Deep tunnelling of CD₃ in thioanisole

The CD₃ group of thioanisole (SMILES CSc1ccccc1), with the dihedral C–C–S–C near 10°, turns about its C–S bond. In cm⁻¹, on 2π-periodic functions,

H = −2.67 d²/dφ² + V, V = 830(1 − cos 3φ)/2 − 65(1 − cos 6φ)/2.

V was fitted to MP2/def2-TZVP energies along a relaxed scan, and F = 2.67 comes from the reduced moment of inertia; the rounded numbers define H.

The ground state, of energy E₀, has period 2π/3. The lowest level whose state gains a phase exp(2πi/3) over that angle lies higher by δ. Bound δ without subtracting two energies. All claims are about this model, not about experiment.

Bounds on E₀, δ and the integrals M and R are rounded outwards (lower ones down, upper ones up), but the tabulated q± and ψ± to the nearest. Ratios, percentages and bounds on δ come from the printed numbers.

Put θ = 3φ, let ψ be the ground state, and write M = ∫ψ² dθ and R = ∫ψ⁻² dθ over one period. Write the other state as fψ, with f(θ + 2π) = exp(2πi/3)f(θ). Then δ = min 24.03∫ψ²|f′|²/∫ψ²|f|². Over any period f changes by √3|f|, so by Cauchy–Schwarz 3|f|² ≤ R∫ψ²|f′|², and δ ≥ 72.09/(MR). Since 4·65 < 830, V rises all the way from θ = 0 to π, and ψ falls. Now try f = 1 + (exp(2πi/3) − 1)t, with t(θ) = R⁻¹∫₀^θ ψ⁻². It has |f|² = 1 − 3t(1 − t), and ψ²t ≤ θ/R up to π, so ∫ψ²|f|² ≥ M − 3π²/R and δ ≤ 72.09/(MR − 3π²).

A rough E₀ is enough. With c = cos θ, exp(2.36c) has local energy 216.1625 − 358.2892c + 198.8375c² ≥ 54.7, which is Barta's lower bound. The state cos^10(θ/2) has ⟨c⟩ = 10/11 and energy 24.03·10²/76 + 830/22 − 65·21/(11·12) ≈ 31.62 + 37.73 − 10.34. So 54.7 ≤ E₀ ≤ 59.1.

Start at the barrier top with ψ = 1, ψ′ = 0, and follow ψ″ = qψ, q = (V − E₀)/24.03, into the well. By Sturm's comparison a larger q makes ψ larger. On 8 steps of 22.5°, use q₊ = (max V − 54.7)/24.03 or q₋ = (min V − 59.1)/24.03, with values of ψ± at each step's end:

θ | V | q₋ | q₊ | ψ₋ | ψ₊
180° to 157.5° | 830.0 to 788.9 | 30.37 | 32.26 | 4.41 | 4.71
157.5° to 135° | 788.9 to 675.9 | 25.67 | 30.55 | 33.2 | 41.3
135° to 112.5° | 675.9 to 518.3 | 19.11 | 25.85 | 199 | 317
112.5° to 90° | 518.3 to 350.0 | 12.11 | 19.29 | 876 | 1920
90° to 67.5° | 350.0 to 200.7 | 5.893 | 12.29 | 2710 | 8520
67.5° to 45° | 200.7 to 89.1 | 1.246 | 6.076 | 5800 | 26700
45° to 22.5° | 89.1 to 22.1 | −1.541 | 1.429 | 8530 | 57900
22.5° to 0° | 22.1 to 0.0 | −2.459 | −1.358 | held | 87100

The first entries are cosh(5.511π/8) and cosh(5.680π/8). ψ₋ is held constant from the step on which it would turn down, since the true ψ keeps rising. Integrating exactly, M ≤ 2∫ψ₊² ≤ 6.01×10⁹ and R ≤ 2∫ψ₋⁻² ≤ 0.364, which already proves δ ≥ 3.29×10⁻⁸ cm⁻¹. The table refines the steps, and its starred rows use 58.802 ≤ E₀ ≤ 58.803, from 11 plane waves and a Schur complement.

steps | M | R | δ | upper/lower | time
8 | [1.16×10⁸, 6.01×10⁹] | [0.352, 0.364] | [3.29×10⁻⁸, 1.77×10⁻⁶] | 54 | 1 ms
20 | [3.94×10⁸, 2.07×10⁹] | [0.3525, 0.3558] | [9.78×10⁻⁸, 5.20×10⁻⁷] | 5.3 | 2 ms
100 | [7.29×10⁸, 1.15×10⁹] | [0.3529, 0.3543] | [1.76×10⁻⁷, 2.81×10⁻⁷] | 1.60 | 9 ms
500 | [8.23×10⁸, 1.02×10⁹] | [0.3530, 0.3542] | [1.99×10⁻⁷, 2.49×10⁻⁷] | 1.25 | 40 ms
2500 | [8.43×10⁸, 9.91×10⁸] | [0.3530, 0.3542] | [2.05×10⁻⁷, 2.43×10⁻⁷] | 1.19 | 200 ms
2500* | [8.52×10⁸, 8.63×10⁸] | [0.354020, 0.354035] | [2.359×10⁻⁷, 2.391×10⁻⁷] | 1.014 | 200 ms
20000* | [8.566×10⁸, 8.580×10⁸] | [0.3540267, 0.3540288] | [2.3732×10⁻⁷, 2.3772×10⁻⁷] | 1.0017 | 1.4 s

At 2500 steps the rough E₀ accounts for 92% of ln(upper/lower). In the end E₀ is known to 0.001 cm⁻¹ and δ to 4.0×10⁻¹⁰, or 0.17% of itself; subtraction would need both levels to 12 digits (uncertified, it gives 2.3753×10⁻⁷). Half a tunnelling period of the CD₃ group in thioanisole is about 7.0×10⁻⁵ s. Mathieu's deep-well formula 144.18·√(2/π)·s^(3/4)·exp(−4√s), with s = 830/24.03 ≈ 34.5402 and the term −65(1 − cos 6φ)/2 ignored, gives 1.01×10⁻⁷, or 0.426 times the lower bound.

Gaps and ratios use the printed bounds unless stated. Intermediate decimals and uncertified values are each rounded from full precision. The final bounds are the row with 20000 steps, and the worked staircase is the first row.